Stability against breakup of charges (−1, +2, +1, −2, −1) of masses (10, 1.5, 1.5, 1.5, 1)

Five point charges move in continuous three-dimensional space, with H = Σ pᵢ²/2mᵢ + Σᵢ<ⱼ qᵢqⱼ/rᵢⱼ and ħ = 1. Particles 1 to 5 have charges −1, +2, +1, −2, −1 and masses 10, 1.5, 1.5, 1.5, 1. E is the bottom of the spectrum, at zero total momentum. Labels such as 12 name groups of particles. Is there a bound state, and by how much?

All bounds are rounded outwards (lower ones down, upper ones up). Percentages come from the printed numbers and, except the first trial function's, are rounded down.

By the HVZ theorem the continuum starts at the lowest breakup into two fragments. A trial energy proves binding only against lower bounds on those. A fragment with no attraction counts as 0, and a pair with attraction −g/r and ν = 1/mᵢ + 1/mⱼ has −g²/(2ν). Triples are bounded below by a verified local energy (Barta) or by their pairs, and quadruples by a splitting into triples. Upper bounds come from Gaussians or from their own breakups. Rounded outwards:
12: g = 2, ν = 23/30, energy [−2.6087, −2.6086]
13: g = 1, ν = 23/30, energy [−0.6522, −0.6521]
24: g = 4, ν = 4/3, energy −6
25: g = 2, ν = 5/3, energy −1.2
34: g = 2, ν = 4/3, energy −1.5
35: g = 1, ν = 5/3, energy −0.3
123: [−2.6123, −2.6086], not shown to be below its pair 12
124: [−6.0204, −6.0002], at least 0.0033% below its pair 24
125: [−3.0574, −3.0513], at least 16% below its pair 12
134: [−1.5023, −1.5000], not shown to be below its pair 34
135: [−0.6534, −0.6521], not shown to be below its pair 13
234: [−6.0128, −6.0000], not shown to be below its pair 24
235: [−1.2014, −1.2000], not shown to be below its pair 25
245: [−6.0109, −6.0000], not shown to be below its pair 24
345: [−1.5022, −1.5000], not shown to be below its pair 34
1234: [−6.9419, −6.6533]
1235: [−3.1223, −3.0513]
1245: [−6.0426, −6.0002]
1345: [−1.5030, −1.5000]
2345: [−6.3357, −6.3000]

The breakups are:
fragments | their charges | energy
1234 + 5 | 0, −1 | [−6.9419, −6.6533]
245 + 13 | −1, 0 | [−6.6631, −6.6521]
135 + 24 | −1, 0 | [−6.6534, −6.6521]
124 + 35 | −1, 0 | [−6.3204, −6.3002]
2345 + 1 | 0, −1 | [−6.3357, −6.3000]
1245 + 3 | −2, +1 | [−6.0426, −6.0002]
234 + 15 | +1, −2 | [−6.0128, −6.0000]
125 + 34 | 0, −1 | [−4.5574, −4.5513]
345 + 12 | −2, +1 | [−4.1109, −4.1086]
1235 + 4 | +1, −2 | [−3.1223, −3.0513]
134 + 25 | −2, +1 | [−2.7023, −2.7000]
123 + 45 | +2, −3 | [−2.6123, −2.6086]
1345 + 2 | −3, +2 | [−1.5030, −1.5000]
235 + 14 | +2, −3 | [−1.2014, −1.2000]
145 + 23 | −4, +3 | 0
The threshold is in [−6.9419, −6.6533].

A first trial function is exp(−Σ aᵢⱼrᵢⱼ²), with a₁₂ = 0.013, a₁₃ = 0.48, a₂₄ = 2.5, a₂₅ = 0.0027, a₃₄ = 0.0043, a₃₅ = 6.9×10⁻⁴ and the rest zero. Its kinetic energy is (3/2)Σaν ≈ (3/2)(0.013 × 23/30 + 0.48 × 23/30 + 2.5 × 4/3 + 0.0027 × 5/3 + 0.0043 × 4/3 + 6.9×10⁻⁴ × 5/3) ≈ 5.58. Each ⟨1/r⟩ is √(8/(πΩ)), where Ω is the pair's resistance in a network of conductances aᵢⱼ: Ω₁₂ = 56.20, Ω₁₃ = 2.068, Ω₁₄ = 56.41, Ω₁₅ = 330.9, Ω₂₃ = 57.14, Ω₂₄ = 0.3995, Ω₂₅ = 297.4, Ω₃₄ = 57.35, Ω₃₅ = 331.2, Ω₄₅ = 297.7. The potential energy is −2 × 0.2129 − 1.110 + 2 × 0.2125 + 0.08772 + 2 × 0.2111 − 4 × 2.525 − 2 × 0.09253 − 2 × 0.2107 − 0.08768 + 2 × 0.09249 ≈ −11.21. The total, about −5.63, is 19% short of −6.9419.

Sums of such Gaussians, with every aᵢⱼ locally optimized as a random search adds terms, under a growing cap on their widths (and, below 50 terms, for 8% weaker repulsions, as a first search without this stayed above the lowest breakup), give in ball arithmetic the upper bounds U. Margins are relative, and rounded down.
Gaussians | U | margin below −6.9419 | below −6.6533 (no proof) | seconds
1 | −5.54 | −20.2% | −16.8% | 0.04
4 | −6.47 | −6.80% | −2.76% | 0.2
12 | −6.51 | −6.23% | −2.16% | 0.9
35 | −6.5814 | −5.20% | −1.09% | 2.5
100 | −6.6558 | −4.13% | 0.0375% | 6.7
300 | −6.6566 | −4.11% | 0.0495% | 31
With one Gaussian, this search didn't improve on the function above.

The best U is 0.0033 below the fragments' own upper bound, but two upper bounds prove nothing. Binding stays unproved until 1234 + 5 and 245 + 13 can be shown to lie above −6.6566. A separate splitting of H into triples gives E ≥ −7.215, so the binding energy is at most 0.562.

In the last trial state (⟨1/r⟩ is rounded so as to raise the energy, and ⟨r⟩ is uncertified):
pairs | qᵢqⱼ | ⟨1/r⟩ | ⟨r⟩ | ⟨r⟩ of the pair alone
12 | −2 | 0.61899 | 3.85 | 0.575
13 | −1 | 1.2816 | 1.16 | 1.15
14 | +2 | 0.52865 | 3.88 | –
15 | +1 | 0.0049040 | 260 | –
23 | +2 | 0.45425 | 4.07 | –
24 | −4 | 2.9501 | 0.512 | 0.500
25 | −2 | 0.0049034 | 260 | 1.25
34 | −2 | 0.47947 | 4.06 | 1.00
35 | −1 | 0.0049039 | 260 | 2.50
45 | +2 | 0.0049035 | 260 | –